Rabi model with a Kerr term: fifth level of a sector

A doublet (σz = ±1, σ₊ = σ₋† = |↑⟩⟨↓|) couples to an untruncated oscillator a. In units of a's quantum,
H = a†a + 2.5σz + 0.5a†²a² + 0.8(a + a†)(σ₊ + σ₋).
Enclose the fifth-lowest eigenvalue E among the states that H connects to |0,↓⟩ (no quanta).

Bounds are rounded outwards (lower ones down, upper ones up). Gaps and percentage errors come from the printed numbers.

aσ₊ annihilates |0,↓⟩, and a†σ₊ and a†σ₋ alternately generate |0,↓⟩, |1,↑⟩, |2,↓⟩, |3,↑⟩, |4,↓⟩, …. In this chain d(n) = ⟨n|H|n⟩ and β(n) = ⟨n−1|H|n⟩², counting sites from 0.
|2j,↓⟩: d(2j) = 2j − 2.5 + 0.5(2j)(2j−1) = 2j² + j − 2.5, β(2j) = 0.64(2j).
|2j+1,↑⟩: d(2j+1) = (2j+1) + 2.5 + 0.5(2j+1)(2j) = 2j² + 3j + 3.5, β(2j+1) = 0.64(2j+1).
Thus d = −2.5, 3.5, 0.5, 8.5, 7.5, 17.5, 18.5, 30.5, … and β = 0, 0.64, 1.28, 1.92, 2.56, 3.2, 3.84, 4.48, ….

For any weight q > 0, a link can lower the energy by at most qψ(n)² + (β/q)ψ(n−1)², by a completed square. So H ≥ diag R, with R(n) = d(n) − q(n) − β(n+1)/q(n+1) and q(0) = 0. For the tail, q(2j) = 1.25(2j) and q(2j+1) = 1.25(2j+1) give
R(2j) = 2j² + j − 2.5 − 1.25(2j) − 0.512 = 2j² − 1.5j − 3.012,
R(2j+1) = 2j² + 3j + 3.5 − 1.25(2j+1) − 0.512 = 2j² + 0.5j + 1.738.
Beyond site 7, R(n) ≥ R(8) = 22.988 ≥ x = 9.688, so there the pivots of H − x, eliminated inwards by p(n) = d(n) − x − β(n+1)/p(n+1), are at least q(n). From q(8) = 10, rounding down:
p(7): 20.812 − 5.12/10 → 20.3
p(6): 8.812 − 4.48/20.3 → 8.591
p(5): 7.812 − 3.84/8.591 → 7.365
p(4): −2.188 − 3.2/7.365 → −2.623
p(3): −1.188 + 2.56/2.623 → −0.213
p(2): −9.188 + 1.92/0.213 → −0.174
p(1): −6.188 + 1.28/0.174 → 1.168
p(0): −12.188 − 0.64/1.168 → −12.736
With four negative pivots, Sylvester's law of inertia allows at most four levels below x, so E ≥ 9.688.

Cutting the chain after site 7 can only raise each level (Ritz). At x = 9.69, rounding up:
p(7): 20.81 → 20.81
p(6): 8.81 − 4.48/20.81 → 8.595
p(5): 7.81 − 3.84/8.595 → 7.364
p(4): −2.19 − 3.2/7.364 → −2.624
p(3): −1.19 + 2.56/2.624 → −0.214
p(2): −9.19 + 1.92/0.214 → −0.218
p(1): −6.19 + 1.28/0.218 → −0.318
p(0): −12.19 + 0.64/0.318 → −10.177
Five are negative, so E < 9.69.

Likewise, with more digits and enough sites to converge, for levels 1 to 6:
level | uncoupled | lower | upper
1 | −2.5 | −2.6128 | −2.6127
2 | 0.5 | −0.0677 | −0.0676
3 | 3.5 | 3.9253 | 3.9254
4 | 7.5 | 6.2346 | 6.2347
5 | 8.5 | 9.6894 | 9.6895
6 | 17.5 | 16.0708 | 16.0709
Levels 3 and 4 stay at least 2.30 apart.

Levels 4 to 6 have the mean spacing D ≈ 4.92. Each row is a separate certificate, whose pivots keep more digits than the worked ones.
last site kept | lower (pivots) | upper (chain cut there) | gap/D | time
4 | 9.66 | 9.82 | 0.033 | 3 ms
5 | 9.6883 | 9.6960 | 0.0016 | 3 ms
6 | 9.68916 | 9.68958 | 8.5e-5 | 4 ms
7 | 9.6894062 | 9.6894107 | 9.1e-7 | 4 ms
8 | 9.689408784 | 9.689408825 | 8.3e-9 | 4 ms

The uncertified eigenvector's largest weights are 70% on |3,↑⟩ and 26% on |4,↓⟩, with ⟨a†a⟩ ≈ 3.28 and ⟨σz⟩ ≈ 0.441. Second-order perturbation theory about site 3 gives 8.5 + 1.92/8 + 2.56/1 ≈ 11.300, which is too high by 33% of D.